Onsager's bound for 80 ions in a round harmonic trap

80 classical point ions move in three dimensions: 40 of kind A (charge q = 2, stiffness s = 1) and 40 of kind B (charge q = 3, stiffness s = 2). A pair at distance r has the energy qq′/r, and the trap gives each particle qsρ²/2, where ρ is its distance from the centre. Enclose the lowest energy E₀.

Bounds are rounded outwards (lower ones down, upper ones up). Percentage gaps come from the printed bounds.

Onsager's idea is to smear each charge over a ball of radius a. By Newton's theorem that can only lower the repulsions, and it adds the self-energy 3q²/(5a). The result is a charged fluid, whose energy is convex in its density, so it can't lie below the fluid's equilibrium.

The fluid. A layer that encloses the charge y balances at ρ³ = y/s, and adds (3/2)(sy²)^(1/3) per unit charge, whose integral is 0.9(sy⁵)^(1/3). Stiffer kinds lie inside, with empty gaps between them.
kind | y | ρ | energy
B | 0 to 120 | 0 to 3.915 | 3310.46
A | 120 to 200 | 4.932 to 5.848 | 3528.40
The total is 6838.86.

Smearing also raises a particle's trap energy by (3/10)qsa². The two costs are least at a³ = q/s, when the ball has the fluid's density, and then total 0.9q²/a. The table uses the unrounded a.
kind | a | cost each | cost in all
A | 1.2599 | 2.85732 | 114.29
B | 1.1447 | 7.076 | 283.04
Subtracting 397.33 gives E₀ ≥ 6441.5.

The best of 258 numerical descents gives 6441.5 ≤ E₀ ≤ 6465.6. Its particles lie at these ρ:
kind | fluid | crystal | 2a | median distance to the nearest particle of any kind
A | 4.93–5.85 | 40 at 5.33–5.36 | 2.52 | 2.58
B | 0.00–3.91 | 6 at 1.37–1.39, 34 at 2.98–3.22 | 2.29 | 1.87

Overlapping balls account for 3.5% of the gap (uncertified, from unrounded values): 130 BB pairs within 2.29, the closest at 1.76. The rest is the smeared crystal's energy above the fluid's. Relative to the correlation energy, 373.3, by which the crystal undercuts the 6838.86 of the fluid, the gap is 6.5%. Other shapes, each at its best size, do no better:
smearing | lower bound | gap
hollow spheres | 6421.6 | 12%
Gaussian clouds | 6428.0 | 10%
balls of one radius, 1.176 | 6440.7 | 6.7%

By the virial theorem the trap holds a third of E₀, so in any ground state its energy is between 2147.1 and 2155.2.